Band bottom of a hexagonal array of quantum dots with space group P6̄m2

A particle in the infinite continuum has H = −∇²/(4π²) + V. The cell is spanned by two unit vectors 120° apart and a perpendicular one of length 0.8. With centres in fractional coordinates, V = −2.5 in a ball of radius 0.33 centred at (0, 0, 1/2); V = −2.5 in a ball of radius 0.16 centred at (1/3, 2/3, 0); and V = 0 elsewhere. Bound its least energy E₀.

Bounds are rounded outwards (lower ones down, upper ones up), and each term in a sum's upper bound is rounded up. Percentage widths come from the printed numbers.

The balls fill f = (4π/3)×0.33³/(0.8×√3/2) ≈ 0.21728 and (4π/3)×0.16³/(0.8×√3/2) ≈ 0.02476 of the cell. So ⟨V⟩ ≈ −0.6051, its variance is σ² ≈ 1.147, and −2.5 ≤ E₀ ≤ −0.605. Wave vectors are listed in the reciprocal basis, so exp(2πi G·r) is periodic for integers G = (h, j, l), and |G|² = (4/3)[h² + hj + j² + 1.171875l²]. The ground state is periodic, and every wave but the constant has kinetic energy t = |G|² ≥ 4/3. Temple's bound fails, since 4/3 − 2.5 doesn't exceed ⟨V⟩. Capping all those t at 4/3 lowers H to 4/3 + V minus 4/3 times the projector on the constant. So E is a lower bound if 4/3 + V − E is positive, with harmonic mean at least 4/3. At E = −1.655 that mean is 1/(0.21728/(4/3 − 0.845) + 0.02476/(4/3 − 0.845) + 0.75796/(4/3 + 1.655)) ≈ 1.3346.

The Fourier coefficients are V(G) = Σ V f F S, where F = 3(sin x − x cos x)/x³ at x = 2π|G| × radius, and S is the mean of exp(−2πi G·r) over the centres. Let w sum |V(G)|² over a set of equivalent G, so that by Parseval the w total σ². Off the constant, H ≥ t − 2.5, so by the Schur complement any E below −7/6 with Σ w/(t − 2.5 − E) ≤ ⟨V⟩ − E is a lower bound. Try E = −1.696, with F and w calculated from unrounded values:

G | count | t | x | F | S | w | w/(t − 0.804) ≤
(1, 0, 0) | 6 | 4/3 | 2.39, 1.16 | 0.532, 0.872 | 1, −0.5 − 0.866i | 0.4257 | 0.8043
(0, 0, 1) | 2 | 1.5625 | 2.59, 1.26 | 0.471, 0.851 | −1, 1 | 0.08248 | 0.1088
(1, 0, 1) | 12 | 139/48 | 3.53, 1.71 | 0.197, 0.736 | −1, −0.5 − 0.866i | 0.2216 | 0.1060
(1, 1, 0) | 6 | 4 | 4.15, 2.01 | 0.058, 0.650 | 1, 1 | 0.0309 | 0.0097
(2, 0, 0) | 6 | 16/3 | 4.79, 2.32 | −0.037, 0.555 | 1, −0.5 + 0.866i | 0.0137 | 0.0031
(1, 1, 1) | 12 | 5.5625 | 4.89, 2.37 | −0.047, 0.540 | −1, 1 | 0.0420 | 0.0089
(0, 0, 2) | 2 | 6.25 | 5.18, 2.51 | −0.070, 0.495 | 1, 1 | 0.000106 | 0.0001
(2, 0, 1) | 12 | 331/48 | 5.44, 2.64 | −0.081, 0.456 | −1, −0.5 + 0.866i | 0.0181 | 0.0030

The remaining 0.312, or 27% of σ², has t ≥ 91/12 and adds at most 0.0461. The total, 1.0900, is under ⟨V⟩ − E ≥ 1.0909, so E₀ ≥ −1.696, which is worse than −1.655.

Now keep all waves below t = Λ, and write [g] for a function's matrix in them. Schur's bound subtracts ([V²] − [V]²)/(Λ − 2.5 − E) from [V]. Capping the kinetic energy at Λ replaces [V] by [1/(Λ + V − E)]⁻¹ − Λ + E, since a positive g is at least [1/g]⁻¹. Either way, E is a lower bound if t plus that matrix has no eigenvalue below E.

waves | Λ | Ritz (upper) | Schur | capped | width/(⟨V⟩ − E₀) | time
1 | 4/3 | −0.60 | −2.00 | −1.66 | 151% | 6 ms
21 | 4 | −1.26 | −1.43 | −1.38 | 17% | 8 ms
47 | 6.90 | −1.292 | −1.347 | −1.337 | 6.4% | 15 ms
149 | 14.1 | −1.304 | −1.320 | −1.319 | 2.1% | 84 ms
393 | 26.9 | −1.3069 | −1.3125 | −1.3122 | 0.75% | 1.1 s
977 | 148/3 | −1.3078 | −1.3101 | −1.3101 | 0.33% | 11 s

So −1.3101 ≤ E₀ ≤ −1.3078. The table's percentages take ⟨V⟩ − E₀ as 0.7027. From 149 waves on, the width falls about as Λ^−1.5. The Ritz state has kinetic energy 0.66, and 78% and 0.37% of its weight in the two sets of balls, which fill 22% and 2.5%.

Second-order perturbation theory has Σw/t ≈ 0.3193 + 0.0528 + 0.0765 + 0.0077 + 0.0026 + 0.0076 + 2×10⁻⁵ + 0.0026, plus at most 0.0412. Its energy, in [−1.116, −1.074], is provably too high.

At other strengths:

V scaled by | ⟨V⟩ | capped, one wave | E₀ from 393 waves
−1 | 0.605 | 0.223 | [0.3284, 0.3318]
0.25 | −0.151 | −0.218 | [−0.1874, −0.1869]
1 | −0.605 | −1.655 | [−1.3122, −1.3069]
4 | −2.420 | −9.025 | [−8.311, −8.280]